Elementary eigenfunctions of BHe⁶⁺ at E = −1/2

An electron in ℝ³ has H = −½Δ − 5/r_A − 2/r_B in atomic units, with A and B fixed R apart. In ξ = (r_A+r_B)/R and η = (r_B−r_A)/R, some eigenfunctions are an exponential times a polynomial. At which distances does that happen for axial angular momentum 0 and energy −1/2? Which levels are these, and what bounds follow at other R?

Bounds are rounded outwards (lower ones down, upper ones up). Slacks come from the printed bounds.

Put p = (1/2)R and ψ = f(ξ)g(η). Then 2r_Ar_B(H + 1/2) acts on fg as X + Y, where
X = −(ξ²−1)∂² − 2ξ∂ + p²(ξ²−1) − 14pξ and Y = −(1−η²)∂² + 2η∂ + p²(1−η²) − 6pη,
the last coefficients being R times the charges' sum 7 and difference 3. A solution needs Xf = αf and Yg = −αg. With s = ξ − 1, X acts as follows on the powers of s that multiply e^(−ps):
1 → −12p − 12ps,
s → −2 + (−8p − 2)s − 10ps²,
s² → −8s + (−4p − 6)s² − 8ps³,
s³ → −18s² − 12s³ − 6ps⁴,
s⁴ → −32s³ + (4p − 20)s⁴ − 4ps⁵,
s⁵ → −50s⁴ + (8p − 30)s⁵ − 2ps⁶,
s⁶ → −72s⁵ + (12p − 42)s⁶.
So it keeps polynomials of degree 6. In w = −η − 1, −Y has the same form, and keeps those of degree 2:
1 → −4p − 4pw,
w → −2 − 2w − 2pw²,
w² → −8w + (4p − 6)w².

The leading minors of α minus the first tridiagonal matrix begin
α + 12p,
α² + 20pα + 2α + 96p²,
α³ + 24pα² + 8α² + 176p²α + 48pα + 12α + 384p³ − 384p²,
α⁴ + 24pα³ + 20α³ + 176p²α² + 192pα² + 108α² + 384p³α − 1152p²α + 288pα + 144α − 9216p³ − 4608p².
The leading minors of α minus the second tridiagonal matrix are
α + 4p,
α² + 4pα + 2α,
α³ + 8α² − 16p²α + 12α − 64p².
Eliminating α, the two determinants share a root, for p ≠ 0, exactly when 331776p¹² − 16213248p¹⁰ + 240386368p⁸ − 1235729520p⁶ + 1755125820p⁴ + 105121800p² − 120558375 = 0. That has 5 positive roots. The zeros of f on ξ > 1 and of g on |η| < 1 then say which level it is, by Sturm's theorem, and it is named after its united-atom limit.

p ≈ 0.5038, R₀ in [1.0076, 1.0077], α ≈ −2.63: f ≈ (ξ+0.71)(ξ−1.64)(ξ−3.58)(ξ−6.56)(ξ−10.82)(ξ−17.18)e^(−pξ) has 5 nodes and g ≈ (η+3.87)(η−0.53)e^(pη) has one node, so this is 7pσ.
p ≈ 1.534, R₀ in [3.0683, 3.0684], α ≈ −8.99: f ≈ (ξ+0.91)(ξ+0.48)(ξ−1.23)(ξ−2.06)(ξ−3.40)(ξ−5.45)e^(−pξ) has 4 nodes and g ≈ (η−0.13)(η−0.84)e^(pη) has 2 nodes, so this is 7dσ.
p ≈ 2.517, R₀ in [5.0339, 5.034], α ≈ 8.40: f ≈ (ξ+0.89)(ξ−1.07)(ξ−1.35)(ξ−1.88)(ξ−2.68)(ξ−3.92)e^(−pξ) has 5 nodes and g ≈ (η+1.73)(η+1.13)e^(pη) has no node, so this is 6sσ.
p ≈ 3.682, R₀ in [7.3637, 7.3638], α ≈ −3.93: f ≈ (ξ+0.95)(ξ+0.70)(ξ−1.06)(ξ−1.32)(ξ−1.81)(ξ−2.62)e^(−pξ) has 4 nodes and g ≈ (η+1.17)(η−0.89)e^(pη) has one node, so this is 6pσ.
p ≈ 5.161, R₀ in [10.321, 10.322], α ≈ −22.86: f ≈ (ξ+0.97)(ξ+0.83)(ξ+0.55)(ξ−1.06)(ξ−1.32)(ξ−1.83)e^(−pξ) has 3 nodes and g ≈ (η−0.69)(η−0.95)e^(pη) has 2 nodes, so this is 6dσ.

By the virial theorem the product RE falls along a level as R grows. So (−1/2)R₀/R is a lower bound at every R < R₀, and an upper bound at every R > R₀. Here it is beside enclosures from long Laguerre and Legendre series with proved tails, the slack being its distance from their nearer end:
level | R | bound | enclosure | slack/(−E)
7pσ | 0.95 | E ≥ −0.5304 | [−0.5025, −0.5024] | 5.6%
7pσ | 1.1 | E ≤ −0.4580 | [−0.4961, −0.4960] | 7.7%
7dσ | 3 | E ≥ −0.5114 | [−0.5021, −0.5020] | 1.9%
7dσ | 3.2 | E ≤ −0.4794 | [−0.4961, −0.4960] | 3.3%
6sσ | 4.8 | E ≥ −0.5244 | [−0.5032, −0.5031] | 4.2%
6sσ | 5.5 | E ≤ −0.4576 | [−0.4942, −0.4941] | 7.4%
6pσ | 7 | E ≥ −0.5260 | [−0.5045, −0.5044] | 4.3%
6pσ | 8 | E ≤ −0.4602 | [−0.4928, −0.4927] | 6.6%
6dσ | 10 | E ≥ −0.5161 | [−0.5038, −0.5037] | 2.4%
6dσ | 11 | E ≤ −0.4691 | [−0.4927, −0.4926] | 4.8%